An exciton in a spherical nanocrystal with an ionized donor

An electron (1) and a hole (2) have the mass ratio m₂/m₁ = 7. In excitonic units, without image forces, H = −0.4375∇₁² − 0.0625∇₂² − 1/r₁ + 1/r₂ − 1/r₁₂, in the continuum ball r < 1, with ψ = 0 at its wall. Enclose E, the lowest L = 0 level.

Bounds are rounded outwards (lower ones, floors and orbital energies down, and upper ones and Ritz values up). Gaps and differences come from the printed numbers.

With T₁ and T₂ the kinetic terms, 0.3T₁ + 0.03T₂ − 1/r₁₂ is hydrogen-like with 1/μ = 0.26625, so it's at least −μ/2 ≥ −1.88. The rest, with 0.7T₁ and 0.97T₂, has independent particles. Their orbitals, bounded by local energies and named as in hydrogen, put floors under the first levels. The last column is an estimate from above, from the largest basis below.
level | orbitals | their energies | floor | Ritz value
1 | 1s 1s | 0.36, 2.57 | 1.05 | 2.59
2 | 1s 2s | 0.36, 5.09 | 3.57 | 4.99
3 | 2p 2p | 4.29, 2.95 | 5.36 | 8.00
4 | 1s 3s | 0.36, 8.57 | 7.05 | 8.53
5 | 2p 3p | 4.29, 5.84 | 8.25 | 10.97
Given a floor ρ under level 2, Temple's inequality is E ≥ ⟨H⟩ − variance/(ρ − ⟨H⟩) for ⟨H⟩ < ρ. Lehmann's method optimizes it, and can use any later floor that exceeds the previous level's Ritz value, as at levels 2 and 3.

Let x₁, x₂ and x₁₂ be the distances in units of the radius. Trial functions are (1 − x₁)(1 − x₂) times a polynomial Q in them.
Q = 1 has, in the unit ball, ⟨−½∇₁²⟩ = 5, ⟨−½∇₂²⟩ = 5, ⟨1/x₁⟩ = 5/2, ⟨1/x₂⟩ = 5/2 and ⟨1/x₁₂⟩ = 25/14. In H these count 0.875, 0.125, −1, 1 and −1 times. So ⟨H⟩ ≈ 4.3750 + 0.6250 − 2.5000 + 2.5000 − 1.7857, and E ≤ 3.22. With variance 9.403, Temple subtracts 9.403/0.3557: E ≥ −23.3, which is weaker than level 1's floor.
Q = 2 − x₁ + 6x₂ − 2x₁₂ has ⟨−½∇₁²⟩ = 4983/932, ⟨−½∇₂²⟩ = 93357/14912, ⟨1/x₁⟩ = 41705/14912, ⟨1/x₂⟩ = 440/233 and ⟨1/x₁₂⟩ = 56147/29824. So ⟨H⟩ ≈ 4.6782 + 0.7826 − 2.7967 + 1.8884 − 1.8826, and E ≤ 2.67. With variance 1.7285, Temple subtracts 1.7285/0.9001: E ≥ 0.74, which is weaker than level 1's floor.
Q = 1 + 2x₁ + 27x₂ − 6x₁₂ − 6x₁x₂ − 10x₂² − x₁x₁₂ − 4x₂x₁₂ + 3x₁₂² has ⟨−½∇₁²⟩ ≈ 5.29570, ⟨−½∇₂²⟩ ≈ 6.00086, ⟨1/x₁⟩ ≈ 2.76131, ⟨1/x₂⟩ ≈ 1.92337 and ⟨1/x₁₂⟩ ≈ 1.94666. So ⟨H⟩ ≈ 4.634 + 0.750 − 2.761 + 1.923 − 1.947, and E ≤ 2.60. With variance 0.4537, Temple subtracts 0.4537/0.971: E ≥ 2.13.

All Q up to a given degree, with gaps relative to ⟨1/r₁₂⟩ ≈ 1.94:
degree | functions | level whose floor is used | Lehmann lower | Ritz upper | relative gap | seconds, given the integrals
0 | 1 | 2 | −24 | 3.22 | 14 | 0.006
1 | 4 | 2 | 1.2 | 2.657 | 0.75 | 0.007
2 | 10 | 2 | 2.36 | 2.598 | 0.12 | 0.01
3 | 20 | 2 | 2.552 | 2.5879 | 0.019 | 0.01
4 | 35 | 3 | 2.5844 | 2.58674 | 0.0012 | 0.01
5 | 56 | 3 | 2.58621 | 2.586612 | 2.1e-4 | 0.02
7 | 120 | 3 | 2.586569 | 2.5865975 | 1.5e-5 | 0.02
9 | 220 | 3 | 2.5865922 | 2.5865972 | 2.6e-6 | 0.06
The first of these printed bounds to beat the floor 1.05 is at degree 1.

At degree 5, keeping only some powers of x₁₂, with the best Ritz value standing for E:
powers | functions | Lehmann | Ritz | E − Lehmann | Ritz − E
0 only | 21 | 1.3 | 2.70 | 1.3 | 0.11
0, 2, 4 | 34 | 1.69 | 2.606 | 0.90 | 0.019
0, 1 | 36 | 2.48 | 2.5957 | 0.11 | 0.0091

The best function's kinetic energies are 4.626 and 0.7448, and the central charge contributes −2.765 and 1.925 (uncertified). As the radius varies:
radius | lower | upper
0.6 | 10.1041 | 10.1042
0.8 | 4.8874 | 4.8875
1 | 2.5865 | 2.5866
1.2 | 1.3990 | 1.3991